A band-filling lower bound for the Kondo lattice model on the triangular lattice at n = 1

Spin-½ electrons move on an infinite two-dimensional lattice. Each site i also has a localized spin ½, labelled i′. The bond vectors, in the lattice basis, are (1,0), (0,1), (1,1). Each site has six bonds.

  H = −Σ_bonds t T_ij + Σ_sites J_K S_i·S_i′,

with T_ij = Σ_σ (c†_iσ c_jσ + h.c.), n_i = n_i↑ + n_i↓ and S_i the spin at i. Here t = 1 and J_K = 2. There is n = 1 electron per site, and e is the ground-state energy per site. How well does Pauli's principle for composite fermions bound e?

Bounds are rounded outwards (lower ones down, upper ones up). Gaps and percentages come from the printed numbers.

All sites are equivalent, so a ground state averaged over lattice symmetries and spin rotations has ⟨n_iσ⟩ = 1/2. Let F_i = (S_i′·σ)c_i, with σ the Pauli matrices, and y = S_i·S_i′. Summed over spin, c†F = 2y and F†F = (3/4)n_i − 2y. The mean anticommutators are 1 for c and 3/4 − 2⟨y⟩ for F, with no cross term, and ⟨y⟩ ≥ −3/4 makes the latter at most 9/4. For any μ and λ, H − (μ − 3λ/4)N is a quadratic form in (c, F), and each level ε of the hopping matrix gives it the block [[ε − μ, 0.5 + λ/2], [0.5 + λ/2, λ]]. Since 0 ≤ A†A ≤ {A, A†} for any sum A of these operators, the matching block of occupations lies between 0 and diag(1, 9/4). Its least energy f is the sum of the negative eigenvalues of that diagonal matrix times the form's block. They solve E² − τE + D = 0, with τ the product's trace and D its determinant. With both spins,
  e ≥ μ − 0.75λ + 2 avg f(ε),
where avg is the mean over the levels.

The band is ε = −2 cos k₁ − 2 cos k₂ − 2 cos(k₁ + k₂). Let w sum the products of t over the walks of j steps from the origin to each site. By j:
    1: 1 on (−1,−1), (−1,0), (0,−1), (0,1), (1,0), (1,1). Σw² = 6.
    2: 6 on (0,0); 2 on (−2,−1), (−1,−2), (−1,−1), (−1,0), (−1,1), (0,−1), (0,1), (1,−1), (1,0), (1,1), (1,2), (2,1); 1 on (−2,−2), (−2,0), (0,−2), (0,2), (2,0), (2,2). Σw² = 90.
    3: 15 on 6 sites; 12 on (0,0); 6 on 12 sites; 3 on 12 sites; 1 on 6 sites. Σw² = 2040.
    4: 90 on (0,0); 60 on 6 sites; 48 on 6 sites; 34 on 6 sites; 16 on 12 sites; 12 on 6 sites; 6 on 6 sites; 4 on 12 sites; 1 on 6 sites. Σw² = 54810.
    5: 360 on (0,0); 340 on 6 sites; 220 on 6 sites; 200 on 6 sites; 120 on 12 sites; 75 on 6 sites; 40 on 6 sites; 35 on 12 sites; 20 on 6 sites; 10 on 12 sites; 5 on 12 sites; 1 on 6 sites. Σw² = 1588356.
    6: 2040 on (0,0); 1680 on 6 sites; 1320 on 6 sites; 1095 on 6 sites; 690 on 12 sites; 530 on 6 sites; 330 on 6 sites; 270 on 12 sites; 156 on 6 sites; 90 on 12 sites; 66 on 12 sites; 30 on 6 sites; 20 on 6 sites; 15 on 12 sites; 6 on 12 sites; 1 on 6 sites. Σw² = 47977776.
The moment M_j = avg ε^j is (−1)^j w at the start, and M_2j = Σw². These and longer walks give M_1 = 0, M_2 = 6, M_3 = −12, M_4 = 90, M_5 = −360, M_6 = 2040, M_7 = −10080 and M_8 = 54810.

A site's |t| add up to 6, so x = ε/6 lies in [−1, 1], and any polynomial p(x) ≤ f there gives a bound. It suffices that p ≤ 0, p ≤ τ and p² − τp + D ≥ 0, which exact root isolation confirms. The mean of x^j is M_j/6^j.
  μ = −0.2, λ = 0.1: τ = ε + 0.425, D = 0.225ε − 0.635625, p = −3.047x² + 3.025x − 0.757, and −0.275 + 2(−0.757 − 3.047 × 1/6) gives e ≥ −2.8047.
  μ = 0.3, λ = 0.2: τ = ε + 0.15, D = 0.45ε − 0.945, p = −0.878x⁴ − 2.728x³ − 3.226x² + 4.11x − 0.932, and 0.15 + 2(−0.932 − 3.226 × 1/6 − 2.728 × (−1/18) − 0.878 × 5/72) gives e ≥ −2.6082.
  μ = 0.3, λ = 0.2: τ = ε + 0.15, D = 0.45ε − 0.945, p = 1.019x⁶ + 2.226x⁵ + 0.245x⁴ − 3.136x³ − 3.561x² + 4.119x − 0.913, and 0.15 + 2(−0.913 − 3.561 × 1/6 − 3.136 × (−1/18) + 0.245 × 5/72 + 2.226 × (−5/108) + 1.019 × 85/1944) gives e ≥ −2.5976.
For the last, with each entry rounded from its exact value:
ε | τ | D | roots | f | p
−6 | −5.850 | −3.645 | −6.418, 0.568 | −6.418 | −6.419
−4.5 | −4.350 | −2.970 | −4.950, 0.600 | −4.950 | −4.952
−3 | −2.850 | −2.295 | −3.505, 0.655 | −3.505 | −3.509
−1.5 | −1.350 | −1.620 | −2.116, 0.766 | −2.116 | −2.117
0 | 0.150 | −0.945 | −0.900, 1.050 | −0.900 | −0.913
1.5 | 1.650 | −0.270 | −0.150, 1.800 | −0.150 | −0.151
3 | 3.150 | 0.405 | 0.134, 3.016 | 0 | −0.035
4.5 | 4.650 | 1.080 | 0.245, 4.405 | 0 | −0.363
6 | 6.150 | 1.755 | 0.300, 5.850 | 0 | −0.001

Upper bounds come from trial states. Uncorrelated sites, filled at random so as to minimize just the on-site terms, have energy −1.5. A Fermi sea among frozen local spins (hardly any net spin) gives e ≤ −2.0325. Separate strips holding 11/15 of the bonds, in matrix-product states of bond dimension 120, give e ≤ −2.1519. A gap is the distance from a lower bound to −2.1519, relative to the energy −1.5 + 2.1519 = 0.6519 gained over the uncorrelated sites.

Higher degrees use longer walks:
highest degree allowed | μ | λ | lower bound | gap | seconds
2 | −0.2 | 0.1 | −2.8047 | 100% | 0.2
4 | 0.3 | 0.2 | −2.6082 | 70% | 0.1
6 | 0.3 | 0.2 | −2.5976 | 68% | 0.2
8 | 0.24 | 0.14 | −2.5797 | 66% | 0.2
12 | 0.26 | 0.14 | −2.5766 | 65% | 0.4
16 | 0.25 | 0.15 | −2.5762 | 65% | 1
24 | 0.24 | 0.15 | −2.5754 | 65% | 2

Bounding the two parts of H separately gives −1.9912 for the free band (at degree 24) and −1.5 for the on-site term, or −3.4912 together, a gap of 205%. The table's last row closes 68% of that. With λ = 0, which leaves out the identity for F†F, degree 24 gives −2.6369 in place of −2.5754.

Anderson's bound instead spreads one cell of H − μN over equivalent terms of an operator h on the sites 00 01 10 11, numbered from 1, and takes its lowest level over all particle numbers. Sites are named by position, so 10 is the site at (1,0). The best weights, at μ = 0.68, round to
  h = −2.21(T_12 + T_13 + T_24 + T_34)/4 − 0.79 T_14 + 1.94(S_1·S_1′ + S_4·S_4′)/2 + 0.06(S_2·S_2′ + S_3·S_3′)/2 − 0.64(n_1 + n_4)/2 − 0.04(n_2 + n_3)/2.
With 0, 1, 2, … electrons the lowest levels are about 0.00, −2.22, −3.76, −3.799, −3.815, −3.815, −3.44, −2.47, −1.36. The proved minimum gives e ≥ −3.8154 + 0.68 = −3.1354. A separate certificate, not shown, has less rounded coefficients, and its own minimum over all particle numbers gives −3.1352.
Below, J_K varies, and new upper bounds are from mean-field states or uncorrelated sites.
J_K | separate parts | degree 24 | cluster | upper bound
0.5 | −2.3662 | −2.0413 | −2.7620 | −1.9797
1 | −2.7412 | −2.1710 | −2.8616 | −1.9904
2 | −3.4912 | −2.5754 | −3.1352 | −2.1519
4 | −4.9912 | −3.6820 | −4.0060 | −3.0000
8 | −7.9912 | −6.3629 | −6.5118 | −6.0000
The cluster never beats the degree-24 bound here.

Result: −2.5754 ≤ e ≤ −2.1519, a gap of 65%. The lower bound comes from band filling at degree 24, by a separate certificate that is not shown. The best mean-field energy found, −2.0325, is too high by 0.1194 to 0.5429.